Sums of squares for the gap of a 5-state chain with a matrix-product ground state

On an infinite chain with the states |0⟩, |1⟩, |2⟩, |3⟩, |4⟩, Ω has amplitudes ⋯A(s₁)A(s₂)⋯, where
A(0) = [[1,0,0], [0,−1,0], [0,0,−1]]
A(1) = [[0,0,0], [1,0,0], [0,−1,0]]
A(2) = [[0,1,0], [0,0,1], [−1,0,0]]
A(3) = [[0,0,1], [0,0,0], [0,1,0]]
A(4) = [[0,1,0], [0,0,1], [0,0,0]]
In H = Σhᵢ, each h = P₁ + 3P₂ + P₃ acts on 2 adjacent sites. The P's project on the spans of these orthogonal vectors (squared norms in brackets):
P₁: φ₁ = |12⟩ − |14⟩ (2); φ₂ = |21⟩ − |41⟩ (2); φ₃ = |23⟩ + |34⟩ − |43⟩ (3); φ₄ = |12⟩ + |14⟩ + |21⟩ + 2|32⟩ + |41⟩ (8); φ₅ = 2|00⟩ + |12⟩ + |14⟩ − |21⟩ − 2|23⟩ − 2|34⟩ − |41⟩ − 4|43⟩ (32); φ₆ = 18|00⟩ − 27|12⟩ − 27|14⟩ + 3|21⟩ + 46|23⟩ + 24|32⟩ − 50|34⟩ + 3|41⟩ − 4|43⟩ (7008)
P₂: φ₇ = |03⟩ − |24⟩ (2); φ₈ = |10⟩ + |22⟩ − |44⟩ (3); φ₉ = |01⟩ + |03⟩ − |22⟩ + |24⟩ − |44⟩ (5); φ₁₀ = 2|10⟩ − |22⟩ + 3|30⟩ + 3|42⟩ + |44⟩ (24); φ₁₁ = 24|01⟩ + 4|03⟩ + 10|10⟩ + 11|22⟩ + 4|24⟩ + 15|30⟩ − 25|42⟩ + 21|44⟩ (2120)
P₃: φ₁₂ = |02⟩ − |04⟩ + |11⟩ (3); φ₁₃ = |13⟩ + |33⟩ + |40⟩ (3); φ₁₄ = |20⟩ + |31⟩ + |33⟩ − |40⟩ (4); φ₁₅ = 2|02⟩ − 2|04⟩ − 4|11⟩ + 2|13⟩ + 3|20⟩ − 3|31⟩ − |33⟩ − |40⟩ (48); φ₁₆ = 14|02⟩ + 34|04⟩ + 20|11⟩ + 46|13⟩ + 9|20⟩ + 15|31⟩ − 35|33⟩ − 11|40⟩ (5520)
Bound the bulk gap Δ.

All bounds are rounded outwards (lower ones down, upper ones up). The percentage width comes from the printed bounds.

The entries of A(s₁)A(s₂) give the 2-site states that occur in Ω:
(1,1): |00⟩ + |21⟩ − |32⟩ + |41⟩
(1,2): |02⟩ + |04⟩ − |20⟩ − |31⟩ + |33⟩ − |40⟩
(1,3): |03⟩ + |22⟩ + |24⟩ − |30⟩ + |42⟩ + |44⟩
(2,1): −|01⟩ + |10⟩ − |22⟩ − |42⟩
(2,2): |00⟩ + |12⟩ + |14⟩ − |21⟩ + |23⟩ − |41⟩ + |43⟩
(2,3): −|02⟩ − |04⟩ + |13⟩ − |20⟩ − |40⟩
(3,1): |02⟩ − |11⟩ − |20⟩ + |31⟩
(3,2): |01⟩ − |03⟩ + |10⟩ − |22⟩ − |24⟩ − |30⟩
(3,3): |00⟩ − |12⟩ − |14⟩ − |23⟩ + |32⟩ + |34⟩
They span 9 of 25 dimensions. Products of length 2 span all 3×3 matrices and 3 sites have exactly 9 zero-energy states. So on any longer stretch those differ only by their end indices, and Ω is the infinite chain's only one.

The transfer map E(X) = ΣA(s)XA(s)ᵀ is [[1,2,1], [1,1,2], [1,2,1]] on X₁₁,X₂₂,X₃₃ and [[−1,2,0], [−1,1,−1], [−1,1,−1]] on X₁₂,X₂₃,X₃₁ (likewise transposed). From (x + 1)x³(x − 4)(x² + x + 2)² = 0 its top eigenvalue is λ = 4, with left eigenvector L = diag(5, 8, 7) and right R = diag(1, 1, 1). The next in modulus is 1.414e^(±0.62πi), so the correlation length is 0.962.

Upper bound. Superpose, with phases zˣ = e^(ikx), the states in which site x has B in place of A, where B(0) = 3e₂₁ − 2e₃₂, B(1) = 0, B(2) = −e₁₁ + 3e₂₂, B(3) = 2e₁₂ + 2e₂₃, B(4) = 3e₂₂ in matrix units eᵢⱼ. A term of H feels only the copies with B under it, and each φ with N ≠ 0 contributes:
φ | N = ⟨φ|BA + zAB⟩ | weight × tr(N†LNR)/‖φ‖²
φ₁ | −ze₂₁ | 4
φ₃ | e₁₃ + ze₃₂ | 4
φ₄ | 4e₁₃ + (2−z)e₂₁ | 15 − 4 cos k
φ₅ | (−2−12z)e₁₃ − 7ze₂₁ + (4−4z)e₃₂ | 339/8 + (1/2) cos k
φ₆ | (−98+84z)e₁₃ + (24−27z)e₂₁ + (36+28z)e₃₂ | 9025/584 − (1637/146) cos k
φ₇ | (1−z)e₁₂ − 2ze₂₃ | 63 − 15 cos k
φ₈ | −e₁₂ − 2ze₃₁ | 33
φ₉ | −ze₁₂ − 2ze₂₃ + (−2−z)e₃₁ | 216/5 + (84/5) cos k
φ₁₀ | (−5+3z)e₁₂ + 3e₂₃ + 2ze₃₁ | 135/4 − (75/4) cos k
φ₁₁ | (−45+11z)e₁₂ + (15−8z)e₂₃ + (−48+26z)e₃₁ | 47.975 − 34.446 cos k
φ₁₂ | −ze₁₁ | 5/3
φ₁₃ | 3ze₁₁ − e₂₂ | 53/3
φ₁₄ | e₁₁ + 2ze₃₃ | 33/4
φ₁₅ | (−9+4z)e₁₁ − 2e₂₂ − 6ze₃₃ | 769/48 − (15/2) cos k
φ₁₆ | (21−20z)e₁₁ + (50−48z)e₂₂ + (−96−162z)e₃₃ | 52.691 + (7297/230) cos k
The sum 398.05 − 41.882 cos k, over λ²tr(LR) = 320, is the energy per site: 1.3093 at k = 2π/3. Copies 0,1,2,3 sites apart overlap by 301/80, −35/64, −661/1280, 997/5120, and the Fourier sum of all overlaps is the squared norm per site, 5.2367. So Δ ≤ 0.251. The single mode Σₓe^(ikx)(Oₓ − ⟨O⟩)Ω with O = |0⟩⟨1| and k = π/2 gives 0.916. Optimizing B on 1, 2, 3 sites (36, 180, 900 parameters, 7 s) gives Δ ≤ 0.167, 0.135, 0.130 at k = 29π/48, 7π/12, 29π/48.

Lower bounds. Let εₘ be the least nonzero level of m consecutive terms with open ends. Terms more than 1 apart commute, so their products are ≥ 0, and ‖h‖ ≤ 3. Squaring the block and adding its translates, as Knabe did, then gives Δ ≥ (mεₘ − 3)/(m − 1), which no length below makes positive. More flexibly, a semidefinite program makes Σᵢⱼhᵢhⱼ/(m − |i − j|) − γΣhᵢ/m + Y⊗1 − 1⊗Y ≥ 0 on the block, where Y acts on the excited states of m − 1 terms, within each class of strings that they connect. Over all translates Y cancels and only distant products are missing, so H² ≥ γH and Δ ≥ γ.
m | largest matrix | εₘ ≥ | unknowns in Y | γ | seconds
2 | 42 | 0.0647 | 51 | fails (≈ −0.78) | 0.07
3 | 209 | 0.0836 | 2301 | 0.0506 | 6

What mattered at m = 3. Each version of that inequality is limited by a worst block state (uncertified), whose products at distance 0, 1, … add up to about the best γ, in units of its energy. With Y = 0 it has 19, 51, 30% of its energy on successive terms, whereas Y forces equal shares.
version | % of its energy in the leading parts of h | products by distance | γ
Y = 0 | P₂: 58, P₃: 22, P₁: 20 | 2.166, −2.891, 0.056 | none
no products beyond distance 1 | P₁: 42, P₂: 35, P₃: 23 | 1.702, −2.036 | none
full | P₁: 41, P₃: 30, P₂: 29 | 1.5846, −1.6415, 0.1075 | 0.0506
The best trial state puts 36, 32, 32% of its energy in P₁, P₂, P₃.

So 0.0506 ≤ Δ ≤ 0.130, a width of 61% of the upper bound. A ring of 6 sites has gap 0.132 (uncertified), but these bounds are for the infinite chain.